Do the charges −1, −0.95 and 1.05 bind at masses 1, 2/3 and 1?

In the 3D continuum (ħ = 1), three particles with masses 1, 2/3 and 1 and charges −1, −0.95 and 1.05 have
H = p₁²/2 + 3p₂²/4 + p₃²/2 + 0.95/r₁₂ − 1.05/r₁₃ − 0.9975/r₂₃.
E is the bottom of the spectrum at zero total momentum, with no exchange symmetry imposed.

Final and intermediate bounds are rounded outwards (lower ones down, upper ones up), with their coefficients rounded in the safe direction. Percentages come from the printed numbers.

1. The threshold. The atom 13 has reduced mass 1/2 and energy −0.275625 and the atom 23 has reduced mass 0.4 and energy −0.19900125, so binding means E < −0.275625. Far away, particle 2 feels −0.0475/r, which guarantees some binding but not how much.

2. One exponential. Any state's mean energy bounds E from above. Put r₁₂ = x + y, r₁₃ = x + z, r₂₃ = y + z, with volume r₁₂r₁₃r₂₃ dx dy dz. For the weight exp(−αx − βy − γz), let Π = αβγ. In units of 1/Π³, the overlap (the integral of 1) is 2(α + β + γ)(αβ + αγ + βγ) − 4Π, and the integral of 1/r₁₂ is 2α²β² + (α + β + γ)Π. By parts, ψ = e^(−F) has ⟨p²⟩ = ⟨∇²F⟩/2. Between two exponentials with exponents a, b and a′, b′ at a particle, its p² gives (a + b)(a′ + b′) − (ab′ + a′b)(1 − cos θ), with θ the angle there, and the integral of 1 − cos θ₁ is 4α²(β + γ). Take ψ = exp(−6r₁₃ − r₂₃/2).
ψ² has (α, β, γ) = (12, 1, 13), Π = 156 and overlap 2·26·181 − 4·156 = 8788. 1/r₁₂ gives 2·12² + 4056 = 4344, 1/r₁₃ gives 2·156² + 4056 = 52728 and 1/r₂₃ gives 2·13² + 4056 = 4394.
Then p₁² gives 6·52728 = 316368, p₂² gives (1/2)·4394 = 2197 and p₃² gives 6·52728 + (1/2)·4394 = 318565. The kinetic energy is (1/2)·316368 + (3/4)·2197 + (1/2)·318565 = 1276457/4 and the net attraction is −0.95·4344 + 1.05·52728 + 0.9975·4394 = 55620.615.
Multiplying the exponents by λ gives ⟨H⟩ ≤ 36.3125λ² − 6.32915λ. At λ ≈ 0.08715, E ≤ −6.32915²/(4·36.3125) ≤ −0.27578. That is 0.056% below −0.275625.

3. Two exponentials. Take ψ = φ + 0.9χ, with φ = exp(r₁₂ − 6r₁₃ − 8r₂₃) and χ = exp(−9r₁₃ − r₂₃).
φ² has (α, β, γ) = (10, 14, 28), Π = 3920 and overlap 2·52·812 − 4·3920 = 68768. 1/r₁₂ gives 2·140² + 203840 = 243040, 1/r₁₃ gives 2·280² + 203840 = 360640 and 1/r₂₃ gives 2·392² + 203840 = 511168.
Then p₁² gives −243040 + 6·360640 = 1920800, p₂² gives −243040 + 8·511168 = 3846304 and p₃² gives 6·360640 + 8·511168 = 6253184. The kinetic energy is (1/2)·1920800 + (3/4)·3846304 + (1/2)·6253184 = 6971720 and the net attraction is −0.95·243040 + 1.05·360640 + 0.9975·511168 = 657674.08.
φχ has (α, β, γ) = (14, 8, 24), Π = 2688 and overlap 2·46·640 − 4·2688 = 48128. 1/r₁₂ gives 2·112² + 123648 = 148736, 1/r₁₃ gives 2·336² + 123648 = 349440 and 1/r₂₃ gives 2·192² + 123648 = 197376. The three 1 − cos θ give 25088, 9728 and 50688.
Then p₁² gives 45·48128 + 9·25088 = 2391552, p₂² gives 7·48128 + 9728 = 346624 and p₃² gives 140·48128 − 78·50688 = 2784256. The kinetic energy is (1/2)·2391552 + (3/4)·346624 + (1/2)·2784256 = 2847872 and the net attraction is −0.95·148736 + 1.05·349440 + 0.9975·197376 = 422495.36.
χ² has (α, β, γ) = (18, 2, 20), Π = 720 and overlap 2·40·436 − 4·720 = 32000. 1/r₁₂ gives 2·36² + 28800 = 31392, 1/r₁₃ gives 2·360² + 28800 = 288000 and 1/r₂₃ gives 2·40² + 28800 = 32000.
Then p₁² gives 9·288000 = 2592000, p₂² gives 32000 and p₃² gives 9·288000 + 32000 = 2624000. The kinetic energy is (1/2)·2592000 + (3/4)·32000 + (1/2)·2624000 = 2632000 and the net attraction is −0.95·31392 + 1.05·288000 + 0.9975·32000 = 304497.6.
Relative to φ², the other two have the weights 1.8·(35/24)³ ≈ 5.5826823 and 0.81·(49/9)³ ≈ 130.72111. The sums are about 4520527 for the norm, 366928400 for the kinetic energy and 42820600 for the attraction.
Multiplying the exponents by λ gives ⟨H⟩ ≤ 81.1694λ² − 9.47247λ. At λ ≈ 0.05835, E ≤ −9.47247²/(4·81.1694) ≤ −0.27635.

Result: E ≤ −0.27635. The system is bound by at least 0.27635 − 0.275625 ≥ 0.00072, or about 0.26% of the atom's binding energy. A large basis gives −0.27750 (uncertified), so the proof finds about 38% of the binding.
Step 3's state has ⟨1/r₁₂⟩ ≤ 0.0669, ⟨1/r₁₃⟩ ≈ 0.516 and ⟨1/r₂₃⟩ ≈ 0.0748. So it stays below −0.275625 while the coefficient of 1/r₁₂ is under 0.95 + 0.00072/0.0669 ≥ 0.960.

Second case. Three particles with masses 1, 2/3 and 1 and charges −1, −1.05 and 1.05 have
H = p₁²/2 + 3p₂²/4 + p₃²/2 + 1.05/r₁₂ − 1.05/r₁₃ − 1.1025/r₂₃.

1. The threshold. The atom 13 has reduced mass 1/2 and energy −0.275625 and the atom 23 has reduced mass 0.4 and energy −0.24310125, so binding means E < −0.275625. Far away, particle 2 feels −0.0525/r, which guarantees some binding but not how much.

2. One exponential. Take ψ = exp(−6r₁₃ − r₂₃/2).
ψ² has (α, β, γ) = (12, 1, 13), Π = 156 and overlap 2·26·181 − 4·156 = 8788. 1/r₁₂ gives 2·12² + 4056 = 4344, 1/r₁₃ gives 2·156² + 4056 = 52728 and 1/r₂₃ gives 2·13² + 4056 = 4394.
Then p₁² gives 6·52728 = 316368, p₂² gives (1/2)·4394 = 2197 and p₃² gives 6·52728 + (1/2)·4394 = 318565. The kinetic energy is (1/2)·316368 + (3/4)·2197 + (1/2)·318565 = 1276457/4 and the net attraction is −1.05·4344 + 1.05·52728 + 1.1025·4394 = 55647.585.
Multiplying the exponents by λ gives ⟨H⟩ ≤ 36.3125λ² − 6.33222λ. At λ ≈ 0.08719, E ≤ −6.33222²/(4·36.3125) ≤ −0.27605. That is 0.15% below −0.275625.

3. Two exponentials. Take ψ = φ + 0.8χ, with φ = exp(r₁₂ − 4r₁₃ − 7r₂₃) and χ = exp(−7r₁₃ − r₂₃).
φ² has (α, β, γ) = (6, 12, 22), Π = 1584 and overlap 2·40·468 − 4·1584 = 31104. 1/r₁₂ gives 2·72² + 63360 = 73728, 1/r₁₃ gives 2·132² + 63360 = 98208 and 1/r₂₃ gives 2·264² + 63360 = 202752.
Then p₁² gives −73728 + 4·98208 = 319104, p₂² gives −73728 + 7·202752 = 1345536 and p₃² gives 4·98208 + 7·202752 = 1812096. The kinetic energy is (1/2)·319104 + (3/4)·1345536 + (1/2)·1812096 = 2074752 and the net attraction is −1.05·73728 + 1.05·98208 + 1.1025·202752 = 249238.08.
φχ has (α, β, γ) = (10, 7, 19), Π = 1330 and overlap 2·36·393 − 4·1330 = 22976. 1/r₁₂ gives 2·70² + 47880 = 57680, 1/r₁₃ gives 2·190² + 47880 = 120080 and 1/r₂₃ gives 2·133² + 47880 = 83258. The three 1 − cos θ give 10400, 5684 and 24548.
Then p₁² gives 21·22976 + 7·10400 = 555296, p₂² gives 6·22976 + 5684 = 143540 and p₃² gives 88·22976 − 53·24548 = 720844. The kinetic energy is (1/2)·555296 + (3/4)·143540 + (1/2)·720844 = 745725 and the net attraction is −1.05·57680 + 1.05·120080 + 1.1025·83258 = 157311.945.
χ² has (α, β, γ) = (14, 2, 16), Π = 448 and overlap 2·32·284 − 4·448 = 16384. 1/r₁₂ gives 2·28² + 14336 = 15904, 1/r₁₃ gives 2·224² + 14336 = 114688 and 1/r₂₃ gives 2·32² + 14336 = 16384.
Then p₁² gives 7·114688 = 802816, p₂² gives 16384 and p₃² gives 7·114688 + 16384 = 819200. The kinetic energy is (1/2)·802816 + (3/4)·16384 + (1/2)·819200 = 823296 and the net attraction is −1.05·15904 + 1.05·114688 + 1.1025·16384 = 121786.56.
Relative to φ², the other two have the weights 1.6·(792/665)³ ≈ 2.70290382 and 0.64·(99/28)³ ≈ 28.2886006. The sums are about 556686.4 for the norm, 27380270 for the kinetic energy and 4119608 for the attraction.
Multiplying the exponents by λ gives ⟨H⟩ ≤ 49.1844λ² − 7.40023λ. At λ ≈ 0.07523, E ≤ −7.40023²/(4·49.1844) ≤ −0.27835.

Result: E ≤ −0.27835. The system is bound by at least 0.27835 − 0.275625 ≥ 0.00272, or about 0.99% of the atom's binding energy. A large basis gives −0.28141 (uncertified), so the proof finds about 47% of the binding.
Step 3's state has ⟨1/r₁₂⟩ ≤ 0.0919, ⟨1/r₁₃⟩ ≈ 0.496 and ⟨1/r₂₃⟩ ≈ 0.120. So it stays below −0.275625 while the coefficient of 1/r₁₂ is under 1.05 + 0.00272/0.0919 ≥ 1.079.